A lower bound worked in full for HPNPH with P1–N at 3.2 Å, (3e, 3o)

The model geometry is C2, with these bond lengths in Å: each P–N 1.61; P1–H1, P2–H2 1.44. Angles: P2–N–P1 144°, H1–P1–N 98°. Dihedral: P2–N–P1–H1 −156°. From there P1–N is set to 3.2 Å, the pieces moving rigidly. H is the Coulomb Hamiltonian of 3 electrons in the 3 natural orbitals of a doublet CASSCF/cc-pVDZ solution, with 18 inner orbitals kept full.

Orbitals (main atomic weights):
1: π(P2–N); N 2p 51%, P2 3p 47%
2: P1 3p
3: π*(P2–N); P2 3p 52%, N 2p 48%

With E_pq = Σ_σ a†_pσ a_qσ, and leaving out the constant energy of the nuclei and inner orbitals, H = Σ h_pq E_pq + ½ Σ (pq|rs)(E_pq E_rs − δ_qr E_ps). The integrals below, rounded to whole millihartrees (mEh), define this finite model, whose lower bounds say nothing about the continuum. Those not related to them by permutation symmetry are zero.
h₁₁ = −952, h₂₂ = −675, h₃₃ = −723, h₁₃ = 95, h₂₃ = −2
(11|11) = 433, (22|22) = 428, (33|33) = 442, (11|22) = 137, (11|33) = 428, (22|33) = 134
(13|13) = 143
(11|12) = 5, (11|13) = −73, (11|23) = 1, (12|22) = −4, (12|33) = 5, (13|22) = −23, (13|23) = 2, (13|33) = −73, (22|23) = −4, (23|33) = 1

Enclose its lowest doublet energy E by a trial state and a certificate short enough to check.

Energy bounds are rounded outwards (lower ones down, upper ones up), and floors on eigenvalues and the certificate's constant are rounded down. Gaps come from the printed energies.

The determinant Φ with occupations |210⟩ has E₀ = 2h₁₁ + h₂₂ + (11|11) + 2(11|22) = −1872. These orthogonal functions have its spin:
E₃₁²Φ/2, with coupling to Φ (13|13) = 143, lies −2h₁₁ + 2h₃₃ − (11|11) + (33|33) − 2(11|22) + 2(22|33) = 461 above it
On Φ and these, H − E₀ has the lower triangle [0; 143, 461]. The coefficients 1, −0.28 give E ≤ −1872 − 43.9376/1.0784 ≤ −1912.74. Full CI, which is numerically exact, gives E ≤ −1912.786, so the correlation energy E₀ − E is 40.786 mEh.

On 3 electrons, H is a sum over pairs of K = (h + h′)/2 + v, where h and h′ act on the pair's two electrons and v is their repulsion. A doublet has on average 1.5 singlet and 1.5 triplet pairs. Each costs at least K's lowest eigenvalue for its spin (the D condition). The normalized pair 11 has 2×(−952)/2 + 433 = −519.0, and 12 has (−952 − 675)/2 + 137 ± 0. Here are K's blocks, as rounded lower triangles, each with a floor on its eigenvalues that was proved by exact elimination.
Singlet 11, 12, 13, 22, 23, 33: [−519.0; 7.1, −676.5; −36.1, 0, −266.5; 0, −5.7, 0, −247.0; 0, 24.5, 7.0, −7.1, −565.0; 143.0, 2.8, −36.1, 0, 0, −281.0] ≥ −682.1
Triplet 12, 13, 23: [−676.5; 0, −552.5; −24.5, 3.0, −565.0] ≥ −681.7
So E ≥ −1.5×682.1 − 1.5×681.7 = −2045.7, a gap of 326% of the correlation energy.

Holes give the Q condition. The full shell has the Fock elements F₁₁ = −952 + 433 + 2×137 + 2×428 − 143 = 468, F₂₂ = −675 + 428 + 2×137 + 2×134 = 295, F₃₃ = −723 + 442 + 2×428 − 143 + 2×134 = 700, F₁₂ = 9, F₁₃ = −97 and F₂₃ = −3, and the energy tr(h + F) = −887. Its 3 holes have −F for h and the same repulsion, and form 1.5 singlet and 1.5 triplet pairs.
Singlet 11, 12, 13, 22, 23, 33: [−35.0; 0.7, −244.5; −34.6, 2.5, −13.0; 0, −12.0, 0, 133.0; 0, 25.5, 2.5, −3.5, −363.5; 143.0, 2.8, −34.6, 0, 3.5, −258.0] ≥ −369.0
Triplet 12, 13, 23: [−244.5; 2.5, −299.0; −25.5, −1.5, −363.5] ≥ −368.8
So E ≥ −887 − 1.5×369.0 − 1.5×368.8 = −1993.7, a gap of 198%.

Subtracting squares first does better. Let γ_pq = ⟨E_pq⟩ and Γ_pq,rs = Σ_στ ⟨a†_pσ a†_qτ a_sτ a_rσ⟩ = Γ_qp,sr = Γ_rs,pq in a real state, so that ⟨H⟩ = Σ h_pq γ_pq + ½ Σ (pr|qs) Γ_pq,rs. ‖B‖² is ⟨B†B⟩ summed over any spin components, and P†_pq = a†_p↑a†_q↓ + a†_q↑a†_p↓ (one term if p = q).
s₁ = ‖P†₂₂ − 0.04P†₁₂‖² = 1.0032 − 0.0016γ₁₁ − 1.0016γ₂₂ + 0.08γ₁₂ + 0.0016Γ₁₂,₁₂ + 0.0016Γ₁₂,₂₁ + 0.5Γ₂₂,₂₂ − 0.08Γ₁₂,₂₂
s₂ = ‖P†₁₁ − 0.41P†₁₃ + 0.28P†₃₃‖² = 1.4146 − 1.1681γ₁₁ − 0.2465γ₃₃ + 1.0496γ₁₃ + 0.5Γ₁₁,₁₁ + 0.1681Γ₁₃,₁₃ + 0.1681Γ₁₃,₃₁ + 0.0392Γ₃₃,₃₃ − 0.82Γ₁₁,₁₃ + 0.28Γ₁₁,₃₃ − 0.2296Γ₁₃,₃₃
s₃ = ‖P†₁₃ + 0.38P†₁₁ + 0.11P†₃₃‖² = 2.1565 − 1.1444γ₁₁ − 1.0121γ₃₃ − 0.98γ₁₃ + 0.0722Γ₁₁,₁₁ + Γ₁₃,₁₃ + Γ₁₃,₃₁ + 0.00605Γ₃₃,₃₃ + 0.76Γ₁₁,₁₃ + 0.0418Γ₁₁,₃₃ + 0.22Γ₁₃,₃₃

In ⟨H⟩ − 206.8s₁ − 221.8s₂ − 137.6s₃, these coefficients change:
constant: −1.0032×206.8 − 1.4146×221.8 − 2.1565×137.6 ≥ −817.96
γ₁₁: −952 + 0.0016×206.8 + 1.1681×221.8 + 1.1444×137.6 ≈ −535.12
γ₂₂: −675 + 1.0016×206.8 ≈ −467.87
γ₃₃: −723 + 0.2465×221.8 + 1.0121×137.6 ≈ −529.06
γ₁₂: −0.08×206.8 ≈ −16.54
γ₁₃: 190 − 1.0496×221.8 + 0.98×137.6 ≈ 92.05
Γ₁₁,₁₁: 216.5 − 0.5×221.8 − 0.0722×137.6 ≈ 95.67
Γ₁₂,₁₂: 137 − 0.0016×206.8 ≈ 136.67
Γ₁₂,₂₁: −0.0016×206.8 ≈ −0.33
Γ₁₃,₁₃: 428 − 0.1681×221.8 − 137.6 ≈ 253.12
Γ₁₃,₃₁: 143 − 0.1681×221.8 − 137.6 ≈ −31.88
Γ₂₂,₂₂: 214 − 0.5×206.8 = 110.6
Γ₃₃,₃₃: 221 − 0.0392×221.8 − 0.00605×137.6 ≈ 211.47
Γ₁₁,₁₃: −146 + 0.82×221.8 − 0.76×137.6 = −68.7
Γ₁₁,₃₃: 143 − 0.28×221.8 − 0.0418×137.6 ≈ 75.14
Γ₁₂,₂₂: −8 + 0.08×206.8 ≈ 8.54
Γ₁₃,₃₃: −146 + 0.2296×221.8 − 0.22×137.6 ≈ −125.35
Sharing each, unrounded, among its equal moments gives new integrals, and a new K.
Singlet 11, 12, 13, 22, 23, 33: [−343.78; 1.22, −365.15; −16.03, 0, −310.86; 0, 0.19, 0, −246.67; 0, 0.01, 2.86, −7.07, −364.47; 75.14, 2.83, −56.09, 0, 0, −106.12] ≥ −365.80
Triplet 12, 13, 23: [−364.49; 0, −247.09; −0.01, −1.14, −364.47] ≥ −364.50
So E ≥ −817.96 − 1.5×365.80 − 1.5×364.50 = −1913.41, a gap of 1.5%, and with the short trial state −1913.41 ≤ E ≤ −1912.74.

What each square buys, with the weights optimized afresh each time:
square | E ≥ with those up to it | E ≥ with all but it
s₁ | −1950.8 | −1991.9
s₂ | −1928.8 | −1950.8
s₃ | −1913.4 | −1928.8

A semidefinite program over all squares of aa, a†a† and a†a (DQG) certifies −1912.793 (a gap of 0.017%, in 0.02 s). Adding T1 and T2′, the sums of two squares of cubic operators whose three-electron terms cancel, gives −1912.787 (exact but for rounding).